A particle in a floor plan of six rectangles

· A · ·
· B C D
E F · ·

The columns are 3, 1, 1 and 1 wide, and the rows, from the top, 2, 3 and 2 high. Bound the lowest eigenvalue λ of the continuum −∇² in the lettered region, with ψ = 0 on its walls. Is the five-point finite-difference eigenvalue a bound here?

Bounds are rounded outwards (lower ones down, upper ones up). Gaps and percentages come from the printed bounds.

Enlarging the region lowers λ, so the enclosing 6×7 box gives λ ≥ π²(1/36 + 1/49) ≥ 0.4755. Rounding it into a disc of the same area 19 also lowers it (Faber–Krahn), so λ ≥ 2.4048²π/19 ≥ 0.9562. Along a wall-to-wall chord of length ℓ, the kinetic energy is at least π²/ℓ² per unit probability. Summed over the axis-parallel chords through a point, 1/ℓ² is 1/49 + 1/16 = 65/784 in F; 1/49 + 1/9 = 58/441 in B; 1/9 + 1/9 = 2/9 in C and D; 1/16 + 1/4 = 5/16 in E; 1/49 + 1 = 50/49 in A. So λ ≥ 65π²/784 ≥ 0.8182.

The inscribed 3×3 rectangle BCD gives λ ≤ 2π²/9 ≤ 2.194. A better trial state mixes the normalized ground states of two rectangles, each extended by zero: u₁ on BCD (3×3, level 2.194) and u₂ on ABF (1×7, level 10.08). Where they overlap, (∫uᵢuⱼ, ∫∇uᵢ·∇uⱼ) is (0.285, 0.372) for u₁u₂. These are rounded to the safe side, and ψ = 25u₁ + u₂ has ∫ψ² ≥ 640.25 and ∫|∇ψ|² ≤ 1399.93, so λ ≤ 2.187.

Hersch's method gives each shared edge its own number p, and adds p∫ψ² over that edge to the energy on one side and −p∫ψ² on the other, which changes nothing in total. Each rectangle then separates into intervals with these Robin coefficients at their ends (∞ at walls), and λ is at least the lowest rectangle's level. The table gives each interval's two coefficients and its ground state, with rounded constants and coordinates measured within the rectangle, and adds up the exact levels, each rounded down.

rectangle | x ends: ground state | y ends: ground state | level ≥
A | (∞, ∞): sin(πx) | (−2.79, ∞): sinh(2.79(2−y)) | 9.869 − 7.784 = 2.085
B | (∞, −0.44): sin(1.23x) | (1.25, 2.79): sin(0.773(3−y) + 0.27) | 1.503 + 0.596 = 2.099
C | (0.44, 0.64): cos(0.991x − 0.42) | (∞, ∞): sin(πy/3) | 0.982 + 1.096 = 2.078
D | (−0.64, ∞): sin(1.00(1−x)) | (∞, ∞): sin(πy/3) | 1.005 + 1.096 = 2.101
E | (∞, −0.65): sinh(0.619x) | (∞, ∞): sin(πy/2) | −0.384 + 2.467 = 2.083
F | (0.65, ∞): sin(1.90(1−x)) | (∞, −1.25): sinh(1.23y) | 3.611 − 1.518 = 2.093

Hence λ ≥ 2.078, set by C. Subdividing tightens this. Each row below uses the optimal p on its grid for the lower bound, and Rayleigh–Ritz with piecewise biquadratic functions for the upper one. Graded parts grow as 1:3:5:… from both ends.

parts per side | numbers p | functions | lower | upper | gap/upper | time
1 | 5 | 11 | 2.088 | 2.177 | 4.1% | 8 ms
2 equal | 34 | 69 | 2.109 | 2.163 | 2.5% | 10 ms
4 equal | 164 | 329 | 2.129 | 2.152 | 1.1% | 30 ms
8 equal | 712 | 1425 | 2.1394 | 2.1494 | 0.47% | 80 ms
8 graded | 712 | 1425 | 2.1443 | 2.1484 | 0.19% | 80 ms
16 graded | 2960 | 5921 | 2.1469 | 2.1481 | 0.056% | 0.3 s

The certificate's 2.078 closes 94% of the gap between Faber–Krahn's 0.9562 and the upper bound 2.1481.

On a box, the five-point Laplacian always underestimates λ. On this region it gives, in floating point:

spacing | inner points | eigenvalue | verdict
1/2 | 51 | 2.1234 | too low
1/3 | 133 | 2.1420 | too low
1/4 | 253 | 2.1471 | inside the enclosure
1/6 | 607 | 2.1495 | too high
1/8 | 1113 | 2.1498 | too high
1/12 | 2581 | 2.1495 | too high
1/16 | 4657 | 2.1492 | too high
1/24 | 10633 | 2.1488 | too high

It errs on both sides, so it is no bound of either kind.